A wire network of eight cells at flux 3/10 per square

· · · · 1
2 3 4 5 6
2 7 8 5 ·

Equal digits mark the unit squares of one cell, and thin wires follow the cells' outlines. With f = 3/10 flux quanta per square, bound the lowest eigenvalue λ of (−i d/ds − a)², where a is the vector potential along a wire and junctions are Kirchhoff. In a superconductor, λ sets the Little–Parks shift of Tc.

Bounds are rounded outwards (lower ones down, upper ones up). Percentages come from the printed bounds.

From the picture's lower left corner, the junctions are at A(1, 2), B(2, 2), C(3, 2), D(4, 2), E(5, 2), F(1, 1), G(2, 1), H(3, 1), I(4, 1), J(1, 0), K(2, 0), L(3, 0). A ring of length P whose flux is δ from an integer costs at least (2πδ/P)². Share out each wire's kinetic energy among rings:

cells enclosed | wires | P | flux | level | share | share×level ≥
1 | DE DE′ | 4 | 3/10 | 9π²/400 | 5/12 | 0.092
2 | AF AJ FJ | 6 | 3/5 | 4π²/225 | 1/2 | 0.087
3 | AB AF BG FG | 4 | 3/10 | 9π²/400 | 1/12 | 0.018
4 | BC BG CH GH | 4 | 3/10 | 9π²/400 | 1/12 | 0.018
5 | CD CH DI HL IL | 6 | 3/5 | 4π²/225 | 1/2 | 0.087
6 | DE DI EI | 4 | 3/10 | 9π²/400 | 1/6 | 0.037
7 | FG FJ GK JK | 4 | 3/10 | 9π²/400 | 1/12 | 0.018
8 | GH GK HL KL | 4 | 3/10 | 9π²/400 | 1/12 | 0.018
1, 6 | DE′ DI EI | 6 | 3/5 | 4π²/225 | 1/4 | 0.043
3, 4 | AB AF BC CH FG GH | 6 | 3/5 | 4π²/225 | 1/4 | 0.043
3, 7 | AB AF BG FJ GK JK | 6 | 3/5 | 4π²/225 | 1/6 | 0.029
7, 8 | FG FJ GH HL JK KL | 6 | 3/5 | 4π²/225 | 1/4 | 0.043
2, 3, 4, 7 | AB AJ BC CH GH GK JK | 10 | 3/2 | π²/100 | 1/6 | 0.016
2, 3, 7, 8 | AB AJ BG GH HL JK KL | 10 | 3/2 | π²/100 | 1/6 | 0.016
4, 5, 6, 8 | BC BG CD DE EI GK IL KL | 10 | 3/2 | π²/100 | 5/12 | 0.041
2, 3, 4, 5, 7, 8 | AB AJ BC CD DI IL JK KL | 12 | 12/5 | π²/225 | 1/12 | 0.003

No wire's shares may exceed 1 in all, and each wire collects share×level from every ring through it. The phase θ is for later.

wire | cells beside it | ℓ | θ = 2πf∫x dy | share used | cost per probability
AB | 3 | 1 | 0 | 11/12 | 0.018 + 0.043 + 0.029 + 0.016 + 0.016 + 0.003 = 0.125
AF | 2, 3 | 1 | −3π/5 | 1 | 0.087 + 0.018 + 0.043 + 0.029 = 0.177
AJ | 2 | 4 | 0 | 11/12 | 0.087 + 0.016 + 0.016 + 0.003 = 0.122
BC | 4 | 1 | 0 | 1 | 0.018 + 0.043 + 0.016 + 0.041 + 0.003 = 0.121
BG | 3, 4 | 1 | −6π/5 | 11/12 | 0.018 + 0.018 + 0.029 + 0.016 + 0.041 = 0.122
CD | 5 | 1 | 0 | 1 | 0.087 + 0.041 + 0.003 = 0.131
CH | 4, 5 | 1 | −9π/5 | 1 | 0.018 + 0.087 + 0.043 + 0.016 = 0.164
DE | 1, 6 | 1 | 0 | 1 | 0.092 + 0.037 + 0.041 = 0.170
DE′ | 1 | 3 | −3π/5 | 2/3 | 0.092 + 0.043 = 0.135
DI | 5, 6 | 1 | −12π/5 | 1 | 0.087 + 0.037 + 0.043 + 0.003 = 0.170
EI | 6 | 2 | −3π | 5/6 | 0.037 + 0.043 + 0.041 = 0.121
FG | 3, 7 | 1 | 0 | 2/3 | 0.018 + 0.018 + 0.043 + 0.043 = 0.122
FJ | 2, 7 | 1 | −3π/5 | 1 | 0.087 + 0.018 + 0.029 + 0.043 = 0.177
GH | 4, 8 | 1 | 0 | 1 | 0.018 + 0.018 + 0.043 + 0.043 + 0.016 + 0.016 = 0.154
GK | 7, 8 | 1 | −6π/5 | 11/12 | 0.018 + 0.018 + 0.029 + 0.016 + 0.041 = 0.122
HL | 5, 8 | 1 | −9π/5 | 1 | 0.087 + 0.018 + 0.043 + 0.016 = 0.164
IL | 5 | 2 | −12π/5 | 1 | 0.087 + 0.041 + 0.003 = 0.131
JK | 7 | 1 | 0 | 11/12 | 0.018 + 0.029 + 0.043 + 0.016 + 0.016 + 0.003 = 0.125
KL | 8 | 1 | 0 | 1 | 0.018 + 0.043 + 0.016 + 0.041 + 0.003 = 0.121

The cheapest wire bounds the whole, so λ ≥ 0.121, set by BC, EI and KL. From above, London's trial state has constant modulus. If its phase winds (0, 1, 0, 0, 1, 0, 0, 0) times around the cells, its loop currents 2πj obey Kirchhoff's equations, with lengths as resistances and winding − flux as the source:

4j₁ − j₆ = −3/10
6j₂ − j₃ − j₇ = 1 − 3/5
−j₂ + 4j₃ − j₄ − j₇ = −3/10
−j₃ + 4j₄ − j₅ − j₈ = −3/10
−j₄ + 6j₅ − j₆ − j₈ = 1 − 3/5
−j₁ − j₅ + 4j₆ = −3/10
−j₂ − j₃ + 4j₇ − j₈ = −3/10
−j₄ − j₅ − j₇ + 4j₈ = −3/10

Thus j ≈ (−0.0999, 0.0191, −0.1427, −0.1473, 0.0010, −0.0997, −0.1427, −0.1473), and Σj×(right side) ≈ 0.2419. Times 4π², over the total length 26, this gives λ ≤ 0.3674. The windings (0, 1, 0, 0, 1, 0, 0, 1) give the next-lowest value, 0.4119.

Solving on each wire gives an exact count. The levels below k² number Σ⌊kℓ/π⌋ plus the negative pivots of the Hermitian matrix with diagonal Σ cot kℓ and off-diagonals −Σexp(iθ)/sin kℓ.

Here every kℓ is below π, so only the pivots count.

k | pivots, A to L | count
0.5222 | 2.91, 3.83, 4.16, 4.25, 1.43, 3.16, 4.35, 3.21, 1.40, 1.23, 0.656, 0.0016 | 0
0.5223 | 2.90, 3.83, 4.16, 4.25, 1.43, 3.16, 4.35, 3.21, 1.39, 1.23, 0.646, −0.015 | 1

The count gives 0.27269 ≤ λ ≤ 0.27280. The rings reach 44% of that upper bound, and London's exceeds it by 35%.

The three methods at this and other fields:

flux f | rings' bound, best shares | λ | London's bound | windings
1/12 | 0.0332 | 0.0688 to 0.0689 | 0.0719 | (0, 0, 0, 0, 0, 0, 0, 0)
1/6 | 0.0983 | 0.177 to 0.178 | 0.239 | (0, 0, 0, 0, 1, 0, 0, 0)
1/4 | 0.142 | 0.239 to 0.240 | 0.281 | (0, 1, 0, 0, 1, 0, 0, 0)
3/10 | 0.129 | 0.27269 to 0.27280 | 0.368 | (0, 1, 0, 0, 1, 0, 0, 0)
1/3 | 0.0958 | 0.257 to 0.258 | 0.414 | (0, 1, 0, 0, 1, 0, 0, 1)
5/12 | 0.0660 | 0.232 to 0.233 | 0.463 | (1, 1, 0, 1, 1, 0, 1, 0)
1/2 | 0.146 | 0.197 to 0.198 | 0.408 | (0, 1, 0, 1, 1, 1, 1, 0)